Temple's inequality for Rydberg atoms with blockade on a graph of five sites and seven bonds

The bonds ⟨ij⟩ are 1–2, 1–3, 2–3, 2–4, 2–5, 3–4, 3–5. Each atom is 0 or 1 (excited, at energy δ), and bonded atoms are never both excited. Each allowed flip has amplitude −g. Enclose the lowest eigenvalue E₀ for
  (a) g = 1; δ = −4
  (b) g = 1; δ = 0
  (c) g = 1; δ = −2

Bounds on energies and overlaps are rounded outwards (lower ones down, upper ones up). Percentages come from the rounded numbers as printed.

(a) No off-diagonal element is positive, so by Perron–Frobenius some ground state is nonnegative and has every symmetry. Up to the site permutations (1 4 5), (1 4) and (2 3), the amplitudes (with their weights) are ψ₁ on 00000 (1), ψ₂ on 10000 (3), ψ₃ on 01000 (2), ψ₄ on 10010 (3), ψ₅ on 10011 (1). The weight w counts the configurations that share an amplitude. H is symmetric for the squared norm Σ wψ², and ⟨H⟩ = Σ wψ(Hψ)/Σ wψ². On the amplitudes, H acts as
  (Hψ)₁ = −3ψ₂ − 2ψ₃
  (Hψ)₂ = −ψ₁ − 4ψ₂ − 2ψ₄
  (Hψ)₃ = −ψ₁ − 4ψ₃
  (Hψ)₄ = −2ψ₂ − 8ψ₄ − ψ₅
  (Hψ)₅ = −3ψ₄ − 12ψ₅

Delete row and column 5. What is left maps (1, 1, 1, 2) to (−5, −9, −5, −18), so none of its levels is below the smallest entry-by-entry ratio of the second vector to the first (Barta). By interlacing, the second level of these equations is at least β = −9. Then ⟨(H − E₀)(H − β)⟩ ≥ 0 gives E₀ ≥ ⟨H⟩ − σ²/(β − ⟨H⟩), for a state of variance σ² with ⟨H⟩ < β (Temple), while E₀ ≤ ⟨H⟩.

ψ = (0, 0, 0, 1, 4) has Hψ = (0, −2, 0, −12, −51), and
  ⟨ψ|ψ⟩ = 3 + 16 = 19
  ⟨ψ|Hψ⟩ = −36 − 204 = −240
  ⟨Hψ|Hψ⟩ = 12 + 432 + 2601 = 3045
So ⟨H⟩ = −240/19 ≤ −12.6315 and σ² = 3045/19 − (240/19)² ≈ 0.7064. In terms of the three sums, Temple's bound is (β⟨ψ|Hψ⟩ − ⟨Hψ|Hψ⟩)/(β⟨ψ|ψ⟩ − ⟨ψ|Hψ⟩), so E₀ ≥ [−9·(−240) − 3045]/[−9·19 + 240] = −295/23 ≥ −12.8261.

ψ = (0, 1, 0, 4, 16) has Hψ = (−3, −12, 0, −50, −204), and
  ⟨ψ|ψ⟩ = 3 + 48 + 256 = 307
  ⟨ψ|Hψ⟩ = −36 − 600 − 3264 = −3900
  ⟨Hψ|Hψ⟩ = 9 + 432 + 7500 + 41616 = 49557
So ⟨H⟩ = −3900/307 ≤ −12.7035 and σ² = 49557/307 − (3900/307)² ≈ 0.0424. Then E₀ ≥ [−9·(−3900) − 49557]/[−9·307 + 3900] = −4819/379 ≥ −12.7151. This state's squared overlap with the ground state is at least (β − ⟨H⟩)/(β − E₀) (Eckart), and so by the lower bound at least 0.996.

Hence −12.7151 ≤ E₀ ≤ −12.7035, a gap of 1.6% of the trial energy's depth below the best unsymmetrized configuration (at −12). Numerically (uncertified) E₀ ≈ −12.7082, so the lower bound has 59% of the slack.

(b) Now
  (Hψ)₁ = −3ψ₂ − 2ψ₃
  (Hψ)₂ = −ψ₁ − 2ψ₄
  (Hψ)₃ = −ψ₁
  (Hψ)₄ = −2ψ₂ − ψ₅
  (Hψ)₅ = −3ψ₄

Delete row and column 2. What is left maps (3, 2, 3, 5) to (−4, −3, −5, −9), so β = −9/5.

ψ = (4, 3, 1, 3, 3) has Hψ = (−11, −10, −4, −9, −9), and
  ⟨ψ|ψ⟩ = 16 + 27 + 2 + 27 + 9 = 81
  ⟨ψ|Hψ⟩ = −44 − 90 − 8 − 81 − 27 = −250
  ⟨Hψ|Hψ⟩ = 121 + 300 + 32 + 243 + 81 = 777
So ⟨H⟩ = −250/81 ≤ −3.0864 and σ² = 777/81 − (250/81)² ≈ 0.0666. Then E₀ ≥ [−(9/5)·(−250) − 777]/[−(9/5)·81 + 250] = −1635/521 ≥ −3.1382.

ψ = (16, 13, 5, 12, 12) has Hψ = (−49, −40, −16, −38, −36), and
  ⟨ψ|ψ⟩ = 256 + 507 + 50 + 432 + 144 = 1389
  ⟨ψ|Hψ⟩ = −784 − 1560 − 160 − 1368 − 432 = −4304
  ⟨Hψ|Hψ⟩ = 2401 + 4800 + 512 + 4332 + 1296 = 13341
So ⟨H⟩ = −4304/1389 ≤ −3.0986 and σ² = 13341/1389 − (4304/1389)² ≈ 0.0032. Then E₀ ≥ [−(9/5)·(−4304) − 13341]/[−(9/5)·1389 + 4304] ≥ −3.1012. This state's squared overlap with the ground state is at least 0.998.

Hence −3.1012 ≤ E₀ ≤ −3.0986, a gap of 0.084% of the trial energy's depth below the best unsymmetrized configuration (at 0). Numerically E₀ ≈ −3.09928, so the lower bound has 74% of the slack.

(c) Now
  (Hψ)₁ = −3ψ₂ − 2ψ₃
  (Hψ)₂ = −ψ₁ − 2ψ₂ − 2ψ₄
  (Hψ)₃ = −ψ₁ − 2ψ₃
  (Hψ)₄ = −2ψ₂ − 4ψ₄ − ψ₅
  (Hψ)₅ = −3ψ₄ − 6ψ₅

Delete row and column 5. What is left maps (2, 3, 1, 4) to (−11, −16, −4, −22), so β = −11/2.

ψ = (0, 1, 0, 2, 4) has Hψ = (−3, −6, 0, −14, −30), and
  ⟨ψ|ψ⟩ = 3 + 12 + 16 = 31
  ⟨ψ|Hψ⟩ = −18 − 84 − 120 = −222
  ⟨Hψ|Hψ⟩ = 9 + 108 + 588 + 900 = 1605
So ⟨H⟩ = −222/31 ≤ −7.1612 and σ² = 1605/31 − (222/31)² ≈ 0.4901. Then E₀ ≥ [−(11/2)·(−222) − 1605]/[−(11/2)·31 + 222] = −768/103 ≥ −7.4564.

ψ = (1, 2, 0, 5, 12) has Hψ = (−6, −15, −1, −36, −87), and
  ⟨ψ|ψ⟩ = 1 + 12 + 75 + 144 = 232
  ⟨ψ|Hψ⟩ = −6 − 90 − 540 − 1044 = −1680
  ⟨Hψ|Hψ⟩ = 36 + 675 + 2 + 3888 + 7569 = 12170
So ⟨H⟩ = −1680/232 = −210/29 ≤ −7.2413 and σ² = 12170/232 − (1680/232)² ≈ 0.0193. Then E₀ ≥ [−(11/2)·(−1680) − 12170]/[−(11/2)·232 + 1680] = −1465/202 ≥ −7.2525. This state's squared overlap with the ground state is at least 0.993.

Hence −7.2525 ≤ E₀ ≤ −7.2413, a gap of 0.90% of the trial energy's depth below the best unsymmetrized configuration (at −6). Numerically E₀ ≈ −7.2439, so the lower bound has 77% of the slack.